Spin conditions in density-matrix bounds: FeN, (11e, 9o)

The bond length is set to 1.54 Å. H is the Coulomb Hamiltonian of 11 electrons in the 9 natural orbitals of a CASSCF/def2-TZVP solution, averaged equally over ⁴B₁ and ⁶A₁, with 11 inner orbitals (7 a₁, 2 b₁, 2 b₂) kept full. This finite model is defined by its integrals in double precision, and its lower bounds say nothing about the continuum.

Orbitals (C2v labels; main atomic weights):
1 (b₂): π; N 2p 59%, Fe 3d 40%
2 (b₁): π; Fe 3d 52%, N 2p 47%
3 (a₁): σ; Fe 3d 48%, N 2p 48%
4 (a₁): Fe 3dδ
5 (b₂): π*; Fe 3d 59%, N 2p 37%
6 (a₁): σ on Fe; Fe 4s 77%, Fe 3d 12%
7 (a₂): Fe 3dδ
8 (b₁): π*; N 2p 50%, Fe 3d 47%
9 (a₁): σ*; N 2p 47%, Fe 3d 36%

The determinant Φ with occupations |222211100⟩ and unpaired spins up lies at −1316.5357 hartree. E is H's lowest quartet eigenvalue, in millihartree (mEh) from there, and −E will be called the correlation energy. How much does each way of imposing the spin tighten the lower bound, and can the bounds order the quartet and the sextet of this H?

Energy bounds are rounded outwards (lower ones down, upper ones up). The gaps and percentages that follow come from the printed numbers.

⟨H⟩ is linear in the one- and two-electron density matrices (the moments), so its minimum under conditions that every state obeys is a lower bound, here certified in interval arithmetic. The minimizing moments are called the optimum. With annihilators a, occupations n = a†a and their total N, ⟨B†B⟩ ≥ 0 for any linear combination B of monomials aa (D), a†a† (Q) or a†a (G). For aaa (T1) or a†aa (T2), the three-electron terms cancel in ⟨B†B + BB†⟩ ≥ 0. T2′ is ⟨B†B + CC†⟩ ≥ 0, where C is of type a†aa and B adds single annihilators to it.

Full CI (950 ⁴B₁ functions) gives a state Ψ with the leading weights |222211100⟩ 0.726, |202211120⟩ 0.050, |212211110⟩ 0.044, |211211111⟩ 0.031, |220211102⟩ 0.024, |221211101⟩ 0.023 and occupations 1.927, 1.737, 1.812, 1.986, 1.068, 1.009, 1.002, 0.272, 0.187. Another quartet lies only about 3.2 mEh higher, so an optimum may resemble a mixture of states more than Ψ. Ψ proves E ≤ −273.98 and is numerically exact, so a lower bound's gap to that is its own slack. The lowest doublet (²A₂, led by |222202100⟩ 0.522, |222201101⟩ 0.162) is at most −250.0, the lowest sextet (⁶A₁, led by |222111110⟩ 0.797, |221111111⟩ 0.037) is at most −265.43 and the lowest octet (⁸A₁, led by |221111111⟩ 0.863, |111121121⟩ 0.105) is at most −126.0.

With only ⟨X(N − 11)⟩ = 0, for X = 1 or a†a, every spin is admitted. ⟨X(S_z − 3/2)⟩ = 0 admits every S ≥ 3/2. ⟨S²⟩ = 15/4 on spin-averaged moments admits mixtures, such as 5/8 doublet and 3/8 sextet (5/8×3/4 + 3/8×35/4 = 15/4). Those trial states give 5/8×(−250.0) + 3/8×(−265.43) ≈ −255.8, which is above E, so this mixture does no harm. One can also fix ⟨S²⟩ together with any S_z of the quartet. In the top component, S_z = 3/2, which is Ψ's and has 7 ↑ and 4 ↓ electrons, ⟨S₋S₊⟩ = 15/4 − 3/2×5/2 = 0, so ⟨XS₊⟩ = 0 as well.

Lower bounds on E, with gaps over the correlation energy (– was not run):
imposed | moments | DQG | DQG+T1 | DQG+T1+T2′ | seconds | ⟨S²⟩ at DQG
no spin | 498 | −352.7 (29%) | −337.5 (23%) | −298.5 (8.9%) | 0.2/0.4/3.0 | 4.57
S², averaged | 498 | −351.8 (28%) | −337.3 (23%) | −292.41 (6.7%) | 0.1/0.4/3.3 | 3.75
S_z = 3/2 alone | 1,279 | −329.2 (20%) | −310.6 (13%) | – | 1.1/2.1 | 6.10
S², S_z = 1/2 | 1,279 | −348.0 (27%) | −333.0 (22%) | – | 1.0/1.9 | 3.75
S², S_z = 3/2, S₊ | 1,279 | −314.5 (15%) | −301.7 (10%) | −281.40 (2.7%) | 1.1/2.1/21 | 3.75

The top component closes 48% of the averaged DQG gap.

With S_z = 3/2 alone, the DQG optimum breaks ⟨XS₊⟩ = 0 for X = a†₈↓a₈↑.
term of XS₊ | Ψ | that optimum
a†₁↑a†₈↓a₈↑a₁↓ | 0.003 | 0.004
a†₂↑a†₈↓a₈↑a₂↓ | −0.004 | −0.001
a†₃↑a†₈↓a₈↑a₃↓ | 0.005 | 0.023
a†₄↑a†₈↓a₈↑a₄↓ | −0.001 | 0.088
a†₅↑a†₈↓a₈↑a₅↓ | −0.010 | 0.107
a†₆↑a†₈↓a₈↑a₆↓ | −0.005 | 0.091
a†₇↑a†₈↓a₈↑a₇↓ | −0.014 | 0.088
n₈↓ − n₈↑n₈↓ | 0.038 | 0.133
a†₈↓a†₉↑a₉↓a₈↑ | −0.011 | −0.012
sum | 0.001 (0 before rounding) | 0.521

Even in the top component, the DQG optimum violates T1, for example on orbitals 4, 7 [Fe 3dδ]. For B = a₇↓a₇↑a₄↓ (braces are anticommutators), {B†, B} = n₄↓n₇↑n₇↓ + (1−n₄↓)(1−n₇↑)(1−n₇↓) = 1 − n₄↓ − n₇↑ − n₇↓ + n₄↓n₇↑ + n₄↓n₇↓ + n₇↑n₇↓ has the mean 0.002 in Ψ, but −0.032 in that optimum. Alone, this inequality gives E ≥ −314.0, closing 1.2% of the gap.

There too, the DQG optimum violates T2, for example on orbitals 4, 7 [Fe 3dδ], 8 [π*] and 9 [σ*]. Take B₁ = a†₈↑a₈↓a₇↓ and B₂ = a†₉↑a₇↓a₄↓.
rounded mean of | Ψ | DQG
{B₁†, B₁} = n₇↓(1−n₈↑)n₈↓ + (1−n₇↓)n₈↑(1−n₈↓) = n₈↑ − n₇↓n₈↑ + n₇↓n₈↓ − n₈↑n₈↓ | 0.059 | 0.327
{B₂†, B₂} = n₄↓n₇↓(1−n₉↑) + (1−n₄↓)(1−n₇↓)n₉↑ | 0.018 | −0.003
{B₁†, B₂} = [n₇↓ + (1−n₇↓)]a†₈↓a†₉↑a₈↑a₄↓ = a†₈↓a†₉↑a₈↑a₄↓ | −0.001 | −0.068
The last column's −0.003 for B₂ is already impossible, and the cross term makes it worse. For B = B₁ + 3B₂, ⟨B†B + BB†⟩ = 0.327 − 9×0.003 − 6×0.068 = −0.108, against 0.215 in Ψ. Alone, this 2×2 block gains next to nothing.

With averaged moments, the DQG optimum violates T1, for example on orbitals 2 [π] and 8 [π*]. For B = a₈↓a₈↑a₂↑, {B†, B} = n₂↑n₈↑n₈↓ + (1−n₂↑)(1−n₈↑)(1−n₈↓) = 1 − n₂↑ − n₈↑ − n₈↓ + n₂↑n₈↑ + n₂↑n₈↓ + n₈↑n₈↓ has the mean 0.004 in the averaged Ψ, but −0.050 in that optimum.

The sextet is bounded with averaged moments and ⟨S²⟩ = 35/4. With the top component's bounds and the two trial energies, that encloses its height above the quartet.
conditions | sextet ≥ | at least | at most
DQG | −325.3 | −325.3 − (−273.98) = −51.32 | −265.43 − (−314.5) = 49.07
DQG+T1 | −309.9 | −309.9 − (−273.98) = −35.92 | −265.43 − (−301.7) = 36.27
DQG+T1+T2′ | −285.16 | −285.16 − (−273.98) = −11.18 | −265.43 − (−281.40) = 15.97
No rung decides the order.